The ground-state spin of Fe₈ as a sulfide-bridged doubly bridged double cubane

Sites 1, 2, 7, 8 are Fe³⁺ (s = 5/2); sites 3, 4, 5, 6 are Fe²⁺ (s = 2). H = Σ J Sᵢ·Sⱼ over 14 bonds (model values, cm⁻¹):
J = 250 on 1–2, 7–8
J = 100 on 1–3, 1–4, 2–3, 2–4, 3–4, 5–6, 5–7, 5–8, 6–7, 6–8
J = 50 on 3–6, 4–5
Without diagonalizing, which total spin from 0 to 18 has the least energy E(S)? M is the total Sᶻ.

Bounds are rounded outwards (lower ones down, upper ones up). Differences and the percentage come from the printed bounds.

Lieb–Mattis fails on the loop 1–2–3–1, with its 3 antiferromagnetic bonds. A best collinear state turns 2, 3, 5, 7 down and frustrates 1–4, 2–3, 5–7, 6–8, for an energy −8325 + 2×2000 = −4325 and |M| = 0.

S(A) sums the spins on the sites A, and a ⊗ b → c gives the sizes of two spins and of their sum. In a coupled state Sᵢ acts as gᵢS(A) (projection theorem), with g = 1 at first. Joining A to B adds the energy K times the product S(A)·S(B), where K = Σ J gᵢgⱼ over the bonds between them:
  Align S(3,5) to 4: g = 1/2.
  Align S(4,6) to 4: g = 1/2.
  S₁ with S₂, 5/2 ⊗ 5/2 → 0: product (0 − 8.75 − 8.75)/2 = −8.75, K = 250, energy −2187.5.
  S₇ with S₈, 5/2 ⊗ 5/2 → 0: product (0 − 8.75 − 8.75)/2 = −8.75, K = 250, energy −2187.5.
  S(3,5) with S(4,6), 4 ⊗ 4 → 0: product (0 − 20 − 20)/2 = −20, K = 2×100×(1/2)×(1/2) + 2×50×(1/2)×(1/2) = 75, energy −1500.
So min E ≤ −2×2187.5 − 1500 = −5875, with S = 0. A matrix-product state certifies E(0) ≤ −5897.1. Any sector with a lower bound above that is out.

Split H − 150M into solvable pieces, whose minima add up to a lower bound. M′ is a piece's own M:
  150 S₁·S₂ − 50M′ is least at 5/2 ⊗ 5/2 → 0: 150×(−8.75) − 50×0 = −1312.5; likewise S₇·S₈
  50 S₃·S₆ − 50M′ is least at 2 ⊗ 2 → 0: 50×(−6) − 50×0 = −300; likewise S₄·S₅
  50 S(1,2,3,4)² − 100M′ is least at spin 0: 50×0 − 100×0 = 0; likewise S(5,6,7,8)²
Bonds in several pieces get their full J: 150 + 100 = 250 on 1–2 (and bonds equivalent by symmetry). The pieces' fields total 100 + 50 = 150 on every site. Subtract the squares' s(s+1) terms, 2950. The sum is −2×1312.5 − 2×300 − 2950 = −6175, so at M = S, E(S) ≥ −6175 + 150S. That reaches −5897.1 at S ≈ 1.85, and excludes S ≥ 2.

A moment bound minimizes ⟨H⟩ requiring only ⟨O†O⟩ ≥ 0 for spin polynomials O of a given degree (at degree 3, scalars and vectors on connected sites), and that S² acts as S(S+1) in the moments used. Optimality adds two facts about a sector's lowest state: ⟨[H, Sᵢ·Sⱼ×Sₖ]⟩ = 0, and ⟨[O, [H, O]]⟩ ≥ 0 for O = Σ c Sᵢ·Sⱼ. Certified bounds on E(S) (costs are for S = 0), with a dash where one wasn't run:
S | multiplets | degree 1 (7 moments, <0.1 s) ≥ | degree 2 (67, <0.1 s) ≥ | + optimality (67, 0.2 s) ≥ | + degree 3 (278, 1 s) ≥ | trial ≤
0 | 1650 | −6175.1 | −5899.1 | −5899.1 | −5897.2 | −5897.1
1 | 4735 | −6106.3 | −5823.3 | −5823.3 | −5820.7 | −5820.6
2 | 7221 | −5968.8 | −5671.7 | – | – | –
The spins not listed are already excluded.

Degree 1 removes none; degree 2 removes S = 1. E(0) is enclosed to 0.1 cm⁻¹ (0.0017% of 5897.1). So the ground state has S = 0, as the collinear state suggests. The lowest level of another spin lies between −5820.7 + 5897.1 = 76.4 and −5820.6 + 5897.2 = 76.6 cm⁻¹ higher.

Uncertified, symmetrized ⟨Sᵢ·Sⱼ⟩ at S = 0 in the last relaxation (trial state in brackets), for one bond of each symmetry class: −8.75 (−8.75) on 1–2, 0.00 (0.00) on 1–3, −5.38 (−5.38) on 3–4, −4.46 (−4.46) on 3–6.